Three qubits, and one mode with anisotropic coupling

With Pauli matrices X, Y, Z and an untruncated oscillator a, in units of a's quantum,
H = 0.25(Z₁ + Z₂ + Z₃) + a†a + [(0.5(X₁ + X₃) + 0.25i(Y₁ + Y₃) − X₂ − 0.5iY₂)a† + h.c.].
Bound the ground energy E from below, by sums of squares and by constraints on the ground state's moments.

Bounds are rounded outwards (lower ones down, upper ones up). Gaps and percentages come from the printed numbers, unless stated otherwise.

H is real and commutes with Z₁Z₂Z₃(−1)^(a†a) and the relabelling (3 → 1, 1 → 3). A Ritz state with up to 20 quanta gives E ≤ −4.13088, which is S ≈ 3.38 below the uncoupled level at −0.750. Dropping the square A†A with A = 0.5(X₁ + X₃) + 0.25i(Y₁ + Y₃) − X₂ − 0.5iY₂ + a leaves −1.875 + 0.5(Z₁ + Z₃) + 1.25Z₂ + X₁X₂ + X₂X₃ + 0.25(Y₁Y₂ + Y₂Y₃) − 0.5X₁X₃ − 0.125Y₁Y₃, so E ≥ −4.9796, a gap of 0.25 S.

Any other squares A†A may be dropped too, if what remains acts on the qubits alone. Letting A combine a, a† and qubit operators of the same symmetry gives −4.2156, closing 90% of that gap. Further terms in A, the best pair first, with the runners-up in brackets:
Z₂a and Z₂a†: −4.1764, 95% closed (in their place, the pair with X₁X₃a would reach about −4.1926 and that with Z₁Z₃a −4.1993).
X₁X₃a and X₁X₃a†: −4.1522, 97% closed (in their place, the pair with X₁Z₂X₃a would reach about −4.1522 and that with Z₁Z₃a −4.1758).
(i(X₁Y₂a + Y₂X₃a)) and (i(X₁Y₂a† + Y₂X₃a†)): −4.1390, 99% closed (in their place, the pair with (X₁X₂a + X₂X₃a) would reach about −4.1399 and that with X₁Z₂X₃a −4.1511).

Pruned and rounded, such a certificate is H = R + Σ Qᵢⱼvᵢ†vⱼ, with Q positive semidefinite and given by its lower triangle:
v = (X₁ + X₃, i(Y₁ + Y₃), X₂, iY₂, Z₁X₂ + X₂Z₃, a, a†, Z₂a, Z₂a†),
Q = [0.31; 0.006, 0.159; −0.375, 0.108, 0.695; 0.002, −0.283, −0.22, 0.657; 0.005, 0.158, 0.111, −0.284, 0.158; 0.459, 0.126, −0.532, −0.234, 0.124, 0.799; 0.041, −0.124, −0.157, 0.245, −0.124, −0.029, 0.109; −0.011, 0.066, 0.036, −0.177, 0.066, 0.055, −0.059, 0.058; 0.011, 0.066, 0.057, −0.134, 0.066, 0.059, −0.055, 0.029, 0.034].
Expanding reproduces H's terms with oscillators, for example:
X₁a: 0.459 + 0.041 = 0.5
iY₁a: −0.126 − 0.124 = −0.25
X₂a: −0.532 − 0.157 − 0.177 − 0.134 = −1
iY₂a: −0.036 + 0.057 + 0.234 + 0.245 = 0.5
a†a: 0.799 + 0.109 + 0.058 + 0.034 = 1
X₁Z₂a: −0.011 + 0.011 = 0
iY₁Z₂a: −0.066 + 0.066 = 0
Z₁X₂a: 0.124 − 0.124 = 0
iZ₁Y₂a: −0.066 + 0.066 = 0
a²: −0.029 + 0.029 = 0
What remains is R = −2.749 + 0.04(Z₁ + Z₃) − 0.08Z₂ + 0.434(X₁X₂ + X₂X₃) + 0.566(Y₁Y₂ + Y₂Y₃) − 0.568(Z₁Z₂ + Z₂Z₃) − 0.62X₁X₃ − 0.318Y₁Y₃ − 0.316Z₁Z₃ − 0.01(X₁X₂Z₃ + Z₁X₂X₃), whose lowest eigenvalue gives E ≥ −4.244. This short version closes 87% of the first gap.

Allowing every A that is linear in the oscillator is the same as minimizing ⟨H⟩ over moments of degree 2 with all ⟨A†A⟩ ≥ 0, and gives −4.1376. An eigenstate also has ⟨[H, O]⟩ = 0, which that optimum violates. Of the most violated cases, these four gain most, with shares from unrounded bounds:
[H, X₁X₂X₃a] = −0.5(X₁X₂ + X₂X₃) + X₁X₃ + 0.25(X₁X₂Z₃ + Z₁X₂X₃) − 0.5X₁Z₂X₃ − X₁X₂X₃a + 0.5i(X₁X₂Y₃a + X₁Y₂X₃a + Y₁X₂X₃a) − 0.5(X₁X₂Z₃a² − X₁X₂Z₃a†a + Z₁X₂X₃a² − Z₁X₂X₃a†a) + X₁Z₂X₃a² − X₁Z₂X₃a†a has the mean 0.027. Imposed alone, it closes 5.3% of what is left.
[H, X₁Y₂Y₃a] = −0.25iX₁Y₂ + 0.5iX₁Y₃ − 0.5Y₂Y₃ + 0.5iX₁Y₂Z₃ − iX₁Z₂Y₃ + 0.25Z₁Y₂Y₃ − 0.5i(X₁X₂Y₃a + X₁Y₂X₃a − Y₁Y₂Y₃a) − X₁Y₂Y₃a + i(X₁Y₂Z₃a² + X₁Y₂Z₃a†a) − 2i(X₁Z₂Y₃a² + X₁Z₂Y₃a†a) − 0.5(Z₁Y₂Y₃a² − Z₁Y₂Y₃a†a) has the mean −0.041. Imposed alone, it closes 3.6% of what is left.
[H, Y₁X₂Y₃a] = −0.25i(Y₁X₂ + X₂Y₃) + Y₁Y₃ + 0.5i(Y₁X₂Z₃ + Z₁X₂Y₃) − 0.5Y₁Z₂Y₃ − 0.5i(X₁X₂Y₃a + Y₁X₂X₃a − Y₁Y₂Y₃a) − Y₁X₂Y₃a + i(Y₁X₂Z₃a² + Y₁X₂Z₃a†a + Z₁X₂Y₃a² + Z₁X₂Y₃a†a) + Y₁Z₂Y₃a² − Y₁Z₂Y₃a†a has the mean −0.044. Imposed alone, it closes 2.9% of what is left.
[H, X₁Z₃a] = −0.5Z₃ − 0.25(X₁X₃ − Z₁Z₃) − 0.5iX₁Y₃ + X₁X₂Z₃ + 0.5iX₁Y₂Z₃ − X₁Z₃a + 0.5iY₁Z₃a + 0.5(X₁X₃a² − X₁X₃a†a − Z₁Z₃a² + Z₁Z₃a†a) − i(X₁Y₃a² + X₁Y₃a†a) has the mean 0.024. Imposed alone, it closes 2.7% of what is left.
A ground state has ⟨O†[H, O]⟩ ≥ 0 as well, since O cannot lower its energy. One case limits the fourth moment:
O = a²: ⟨X₁a†²a + X₃a†²a + 0.5i(Y₁a†²a + Y₃a†²a) − 2X₂a†²a − iY₂a†²a + 2a†²a²⟩ ≤ 0.

In the table O runs over the products whose commutator fits the degree, and ⟨Oᵢ†[H, Oⱼ]⟩ is a positive matrix. A row keeps the bound from a subset of its constraints if that came out higher.
constraints | moments | lower bound | gap/S | time
degree 2: squares | 67 | −4.1376 | 0.0020 | 20 ms
and [H, O] | 67 | −4.1332 | 6.9e-4 | 30 ms
and O†[H, O] | 67 | −4.1332* | 6.9e-4 | 0.1 s
degree 4: squares alone | 161 | −4.1376 | 0.0020 | 0.2 s
and O†[H, O] for O = a² | 161 | −4.1351 | 0.0012 | 0.1 s
and [H, O] | 161 | −4.1322 | 3.9e-4 | 0.1 s
and O†[H, O] | 161 | −4.1322* | 3.9e-4 | 2 s
*Proved, but the solver was too inaccurate to tell whether these constraints give more.
Squares of degree 4 alone gain nothing, as their quartic terms cannot cancel. The solver's residuals are bounded with the ground state's ‖aᵏψ‖ ≤ 3ᵏ, which follows from taking those powers for O.

With ⟨H⟩ held below the Ritz bound, the sixth row encloses these moments of the equal mixture of ground states:
moment | first row's optimum (uncertified) | proved
⟨Z₁⟩ | −0.167 | [−0.166, −0.159]
⟨Z₂⟩ | −0.104 | [−0.104, −0.099]
⟨X₁a⟩ | −1.909 | [−1.93, −1.90]
⟨iY₁a⟩ | 0.091 | [0.080, 0.087]
⟨X₂a⟩ | 1.922 | [1.91, 1.94]
⟨iY₂a⟩ | −0.090 | [−0.088, −0.083]
⟨a²⟩ | 3.741 | [3.73, 3.77]
⟨a†a⟩ | 3.817 | [3.78, 3.85]